Ground-state phase diagram of the 3-state Potts model on the rectangular lattice

The infinite rectangular lattice consists of the integer points (x, y), with metric R² = x² + 2y². Each site has one of 3 colours s, and H = Σ J δ(sᵢ, sⱼ), counting each pair once, with couplings labelled by symmetry class.

class | R² | example | pairs per site
1 | 1 | (0,0) to (1,0) | 1
2 | 2 | (0,0) to (0,1) | 1
3 | 3 | (0,0) to (1,1) | 2

Bound the ground-state energy per site, E₀, for all real J₁, J₂ and J₃.

With spatial averages P = ⟨δ(sᵢ, sⱼ)⟩, the energy per site is E = J₁P₁ + J₂P₂ + 2J₃P₃. An inequality that holds in every state of a small cluster can be averaged over all the cluster's symmetry images. That makes it a linear constraint on these moments in any configuration, periodic or not. Below, a, b, c, … are the values on a cluster's sites, in order, and brackets give the classes of their pairs.

On the right triangle a (0,0), b (1,0), c (0,1) [ab in class 1; ac in 2; bc in 3], weights −1, 1, 1 give ⟨Σ N²⟩ = 3 − 2P₁ − 2P₂ + 2P₃ ≥ 1, or L₁ = 1 − P₁ − P₂ + P₃ ≥ 0. Here N is the total weight of the sites of one colour, and 3 integers with a given sum have the least Σ N² when as equal as possible.
On the sites of L₁, weights 1, −1, 1 give ⟨Σ N²⟩ = 3 − 2P₁ + 2P₂ − 2P₃ ≥ 1, or L₂ = 1 − P₁ + P₂ − P₃ ≥ 0.
On the sites of L₁, weights 1, 1, −1 give ⟨Σ N²⟩ = 3 + 2P₁ − 2P₂ − 2P₃ ≥ 1, or L₃ = 1 + P₁ − P₂ − P₃ ≥ 0.
On the rectangle a (0,0), b (1,0), c (0,1), d (1,1) [ab, cd in 1; ac, bd in 2; ad, bc in 3], unit weights give ⟨Σ N²⟩ = 4 + 4P₁ + 4P₂ + 4P₃ ≥ 4+1+1, or L₄ = −1 + 2P₁ + 2P₂ + 2P₃ ≥ 0.

These, with the obvious P₁ ≥ 0, P₂ ≥ 0 and P₃ ≥ 0, enclose a polytope with 7 vertices. As E is linear, its least value at a vertex bounds E₀ from below.

vertex | k with Lₖ = 0 | P₁ | P₂ | P₃ | E
I | 1, 2, 3 | 1 | 1 | 1 | J₁ + J₂ + 2J₃
II | 1, 2 | 1 | 0 | 0 | J₁
III | 1, 3 | 0 | 1 | 0 | J₂
IV | 2, 3 | 0 | 0 | 1 | 2J₃
V | 4 | 0 | 0 | 1/2 | J₃
VI | 4 | 1/2 | 0 | 0 | J₁/2
VII | 4 | 0 | 1/2 | 0 | J₂/2

Periodic structures realize these:
I: colour 1 everywhere.
II: colour 1 where y ≡ 0 mod 2; otherwise colour 2 (2-site cell).
III: colour 1 where x ≡ 0 mod 2; otherwise colour 2 (2-site cell).
IV: colour 1 where x + y ≡ 0 mod 2; otherwise colour 2 (2-site cell).
V: colour 1 where x − y ≡ 0 mod 3; colour 2 for 2; otherwise colour 3 (3-site cell).
VI: colour 1 where 2x + y ≡ 0 mod 4; colour 2 for 2; otherwise colour 3 (4-site cell).
VII: colour 1 at (0,0); colour 2 at (0,1); otherwise colour 3, with periods (2,0), (0,2) (4-site cell).

As all 7 are realized, the bound is always exact. A realized vertex is a ground state wherever no adjacent vertex (in brackets) is lower:
I: J₂ + 2J₃ ≤ 0 (II), J₁ + 2J₃ ≤ 0 (III), J₁ + J₂ ≤ 0 (IV).
II: J₂ + 2J₃ ≥ 0 (I), J₂ ≥ J₁ (III), 2J₃ ≥ J₁ (IV), J₁ ≤ 0 (VI).
III: J₁ + 2J₃ ≥ 0 (I), J₁ ≥ J₂ (II), 2J₃ ≥ J₂ (IV), J₂ ≤ 0 (VII).
IV: J₁ + J₂ ≥ 0 (I), J₁ ≥ 2J₃ (II), J₂ ≥ 2J₃ (III), J₃ ≤ 0 (V).
V: J₃ ≥ 0 (IV), J₁ ≥ 2J₃ (VI), J₂ ≥ 2J₃ (VII).
VI: J₁ ≥ 0 (II), 2J₃ ≥ J₁ (V), J₂ ≥ J₁ (VII).
VII: J₂ ≥ 0 (III), 2J₃ ≥ J₂ (V), J₁ ≥ J₂ (VI).

The last table starts from the box in which each moment has its own range, and admits the Lₖ by cluster size. It counts the region's vertices and those that a structure realizes. The searches whose results were kept took 0.1 s.

inequalities | vertices | realized | relative volume
none | 8 | 4 | 2.09
up to 3 sites | 5 | 4 | 1.04
up to 4 sites | 7 | 7 | 1.00